Ising asymmetric ladder, with J₁, J₂, J₃, J₄, J₅, J₆ and h

Each cell of an infinite asymmetric ladder has spins a and b, each ±1. A prime marks a spin of the previous cell, and a double prime one of the cell before that. The energy is the sum over cells of w = J₁ab + J₂aa′ + J₃bb′ + J₄ab′ + J₅aa″ + J₆bb″ − h(a + b). Bound the least energy per cell, E₀, over all sequences, for (J₁, J₂, J₃, J₄, J₅, J₆, h) = (1, 3, 2, 1, 2, −2, 4), (2, 1, 1, 2, 2, 2, 3) and (4, −3, 1, 3, 2, 1, 3).

Write a cell (a, b) as U = ++, X = +−, Y = −+ or D = −−. A sequence is a walk v → v′ on 16 states, the last two cells, and w(x) is the cost of appending x. For any function u, u(v′) − u(v) telescopes, so E₀ ≥ min [w + u(v′) − u(v)] over all steps. Any cycle's mean cost is an upper bound, and the best u reaches the minimum mean cycle.

For (1, 3, 2, 1, 2, −2, 4), no step is cheaper than appending U to YD, so E₀ ≥ 1 − 3 − 2 − 1 − 2 − 2 − 8 = −17. Let fₖ(v) = min [w + fₖ₋₁(v′)], with f₀ = 0, be the least cost of k steps from v.

v | w(U) | w(X) | w(Y) | w(D) | f₁ | f₂ | f₃ | f₄
UU | −1 | 5 | −7 | 3 | −7 | −14 | −19 | −26
UX | −7 | 7 | −9 | 9 | −9 | −14 | −25 | −28
UY | −7 | −1 | −1 | 9 | −7 | −12 | −19 | −26
UD | −13 | 1 | −3 | 15 | −13 | −16 | −25 | −30
XU | 3 | 1 | −3 | −1 | −3 | −14 | −17 | −26
XX | −3 | 3 | −5 | 5 | −5 | −10 | −21 | −24
XY | −3 | −5 | 3 | 5 | −5 | −16 | −19 | −30
XD | −9 | −3 | 1 | 11 | −9 | −12 | −21 | −26
YU | −5 | 1 | −3 | 7 | −5 | −12 | −19 | −24
YX | −11 | 3 | −5 | 13 | −11 | −14 | −25 | −28
YY | −11 | −5 | 3 | 13 | −11 | −16 | −23 | −30
YD | −17 | −3 | 1 | 19 | −17 | −20 | −29 | −34
DU | −1 | −3 | 1 | 3 | −3 | −12 | −17 | −28
DX | −7 | −1 | −1 | 9 | −7 | −10 | −21 | −24
DY | −7 | −9 | 7 | 9 | −9 | −20 | −23 | −34
DD | −13 | −7 | 5 | 15 | −13 | −16 | −25 | −30

Cutting the walk into free pieces of k steps gives E₀ ≥ min fₖ/k = −17, −10, −29/3, −17/2. Karp's algorithm finds the cycle (UXYXUD), which gives E₀ ≤ −7, leaving gaps of 45%, 14%, 12%, 6.8%. Gaps are relative to the full range of the energy per cell, from the minimum to the maximum mean cycle, 22. Take u = min [fₖ + 7k] over k = 0 to 4. Then no excess Δ = w + u(v′) − u(v) + 7 is negative:

v | u | Δ(U) | Δ(X) | Δ(Y) | Δ(D)
UU | 0 | 6 | 8 | 0 | 4
UX | −4 | 4 | 18 | 0 | 18
UY | 0 | 0 | 2 | 2 | 6
UD | −6 | 0 | 14 | 4 | 22
XU | 0 | 10 | 4 | 4 | 0
XX | 0 | 4 | 10 | 0 | 10
XY | −2 | 6 | 0 | 8 | 4
XD | −2 | 0 | 6 | 4 | 14
YU | 0 | 2 | 4 | 4 | 8
YX | −4 | 0 | 14 | 4 | 22
YY | −4 | 0 | 2 | 10 | 14
YD | −10 | 0 | 14 | 12 | 30
DU | 0 | 6 | 0 | 8 | 4
DX | 0 | 0 | 6 | 4 | 14
DY | −6 | 6 | 0 | 16 | 12
DD | −6 | 0 | 6 | 12 | 22

Δ vanishes along UD → DU → UX → XY → YX → XU → UD, which repeats (UXYXUD), so E₀ = (3J₆ − J₂ − 3J₃ − J₅ − h)/3 = −7. No other cycle ties. A cheapest fault, …(UXYXUD) UD (UXYXUD)…, pays 4 on DU → UD. Now vary h ≥ 0 alone. As E₀ is concave, certificates at the crossings and limits (not shown) prove the whole table.

a ground state | E₀ | range
(UXYD) | −6 | 0 ≤ h ≤ 1
(UXYXUD) | (−17 − h)/3 | 1 ≤ h ≤ 14/3
(UUY) | (−3 − 4h)/3 | 14/3 ≤ h ≤ 12
(U) | 7 − 2h | h ≥ 12

For (2, 1, 1, 2, 2, 2, 3), no step is cheaper than appending U to DD, so E₀ ≥ 2 − 1 − 1 − 2 − 2 − 2 − 6 = −12.

v | w(U) | w(X) | w(Y) | w(D) | f₁ | f₂ | f₃ | f₄
UU | 4 | 0 | −4 | 0 | −4 | −6 | −14 | −22
UX | −2 | −2 | −2 | 6 | −2 | −10 | −16 | −20
UY | 2 | −2 | −2 | 2 | −2 | −8 | −16 | −24
UD | −4 | −4 | 0 | 8 | −4 | −14 | −22 | −24
XU | 0 | 4 | −8 | 4 | −8 | −10 | −16 | −24
XX | −6 | 2 | −6 | 10 | −6 | −14 | −18 | −24
XY | −2 | 2 | −6 | 6 | −6 | −12 | −18 | −26
XD | −8 | 0 | −4 | 12 | −8 | −12 | −18 | −20
YU | 0 | −4 | 0 | 4 | −4 | −6 | −14 | −20
YX | −6 | −6 | 2 | 10 | −6 | −14 | −20 | −24
YY | −2 | −6 | 2 | 6 | −6 | −12 | −20 | −26
YD | −8 | −8 | 4 | 12 | −8 | −18 | −26 | −28
DU | −4 | 0 | −4 | 8 | −4 | −8 | −12 | −20
DX | −10 | −2 | −2 | 14 | −10 | −18 | −20 | −26
DY | −6 | −2 | −2 | 10 | −6 | −10 | −16 | −22
DD | −12 | −4 | 0 | 16 | −12 | −16 | −22 | −24

So E₀ ≥ min fₖ/k = −12, −9, −26/3, −7. Karp's algorithm finds the cycle (UYDX), which gives E₀ ≤ −6, leaving gaps of 27%, 14%, 12%, 4.5%. Gaps are relative to the full range, 22. Take u = min [fₖ + 6k] over k = 0 to 4. Then no excess Δ = w + u(v′) − u(v) + 6 is negative:

v | u | Δ(U) | Δ(X) | Δ(Y) | Δ(D)
UU | 0 | 10 | 6 | 2 | 2
UX | 0 | 2 | 2 | 2 | 10
UY | 0 | 8 | 2 | 2 | 0
UD | −4 | 6 | 0 | 10 | 12
XU | −2 | 8 | 12 | 0 | 8
XX | −2 | 0 | 8 | 0 | 16
XY | −2 | 6 | 8 | 0 | 6
XD | −2 | 0 | 2 | 4 | 14
YU | 0 | 6 | 2 | 6 | 6
YX | −2 | 0 | 0 | 8 | 16
YY | −2 | 6 | 0 | 8 | 6
YD | −8 | 6 | 0 | 18 | 20
DU | 0 | 2 | 6 | 2 | 10
DX | −6 | 0 | 8 | 8 | 24
DY | 0 | 0 | 2 | 2 | 8
DD | −6 | 0 | 2 | 12 | 22

Δ vanishes along DX → XU → UY → YD → DX, which repeats (UYDX), so E₀ = −J₄ − J₅ − J₆ = −6. The only other such cycle, (XXYY), shares no state with it, so there is no residual entropy. Now vary J₂ alone.

a ground state | E₀ | range
(UUXX) | J₂ − 3 | J₂ ≤ −7/2
(UYYXX) | (J₂ − 29)/5 | −7/2 ≤ J₂ ≤ −1
(UYDX) | −6 | −1 ≤ J₂ ≤ 3
(UYX) | (−15 − J₂)/3 | 3 ≤ J₂ ≤ 15/2
(UYXD) | −J₂ | J₂ ≥ 15/2

For (4, −3, 1, 3, 2, 1, 3), no step is cheaper than appending Y to XY, so E₀ ≥ −4 − 3 + 1 − 3 − 2 − 1 = −12.

v | w(U) | w(X) | w(Y) | w(D) | f₁ | f₂ | f₃ | f₄ | f₅
UU | 2 | −4 | −4 | 6 | −4 | −14 | −20 | −28 | −36
UX | −6 | −8 | 0 | 14 | −8 | −16 | −22 | −32 | −38
UY | 8 | 2 | −10 | 0 | −10 | −16 | −24 | −32 | −38
UD | 0 | −2 | −6 | 8 | −6 | −14 | −20 | −30 | −36
XU | 0 | −2 | −6 | 8 | −6 | −16 | −22 | −30 | −38
XX | −8 | −6 | −2 | 16 | −8 | −14 | −24 | −30 | −38
XY | 6 | 4 | −12 | 2 | −12 | −18 | −26 | −34 | −40
XD | −2 | 0 | −8 | 10 | −8 | −16 | −22 | −30 | −38
YU | −2 | −8 | 0 | 10 | −8 | −16 | −24 | −30 | −40
YX | −10 | −12 | 4 | 18 | −12 | −20 | −26 | −36 | −42
YY | 4 | −2 | −6 | 4 | −6 | −14 | −22 | −28 | −38
YD | −4 | −6 | −2 | 12 | −6 | −18 | −24 | −34 | −40
DU | −4 | −6 | −2 | 12 | −6 | −14 | −22 | −28 | −38
DX | −12 | −10 | 2 | 20 | −12 | −18 | −28 | −34 | −42
DY | 2 | 0 | −8 | 6 | −8 | −14 | −22 | −30 | −36
DD | −6 | −4 | −4 | 14 | −6 | −16 | −22 | −32 | −38

So E₀ ≥ min fₖ/k = −12, −10, −28/3, −9, −42/5. Karp's algorithm finds the cycle (UYYXX), which gives E₀ ≤ −38/5, leaving gaps of 20%, 11%, 8.0%, 6.5%, 3.7%. Gaps are relative to the full range, 108/5. Take u = min [fₖ + (38/5)k] over k = 0 to 5. Then no excess Δ = w + u(v′) − u(v) + 38/5 is negative:

v | u | Δ(U) | Δ(X) | Δ(Y) | Δ(D)
UU | 0 | 48/5 | 2 | 6/5 | 68/5
UX | −8/5 | 12/5 | 0 | 24/5 | 112/5
UY | −12/5 | 16 | 32/5 | 0 | 32/5
UD | 0 | 38/5 | 2/5 | 6/5 | 14
XU | −4/5 | 42/5 | 24/5 | 0 | 82/5
XX | −6/5 | 0 | 8/5 | 12/5 | 24
XY | −22/5 | 16 | 52/5 | 0 | 52/5
XD | −4/5 | 32/5 | 16/5 | 0 | 84/5
YU | −2 | 38/5 | 0 | 36/5 | 98/5
YX | −28/5 | 12/5 | 0 | 64/5 | 152/5
YY | 0 | 48/5 | 0 | 8/5 | 8
YD | −18/5 | 36/5 | 0 | 44/5 | 108/5
DU | 0 | 18/5 | 0 | 16/5 | 98/5
DX | −26/5 | 0 | 8/5 | 52/5 | 32
DY | −2/5 | 8 | 12/5 | 0 | 52/5
DD | −8/5 | 16/5 | 0 | 24/5 | 108/5

Δ vanishes along XX → XU → UY → YY → YX → XX, which repeats (UYYXX), so E₀ = (J₂ + J₃ − 3J₁ − 3J₄ − 3J₅ − 3J₆ − 2h)/5 = −38/5. No other cycle ties. A cheapest fault, …(UYYXX) X (UYYXX)…, pays 8/5 on XX → XX. Now vary h ≥ 0 alone.

a ground state | E₀ | range
(XXYY) | −7 | 0 ≤ h ≤ 3/2
(UYYXX) | (−32 − 2h)/5 | 3/2 ≤ h ≤ 22/3
(UUXX) | −2 − h | 22/3 ≤ h ≤ 8
(UUX) | (2 − 4h)/3 | 8 ≤ h ≤ 11
(U) | 8 − 2h | h ≥ 11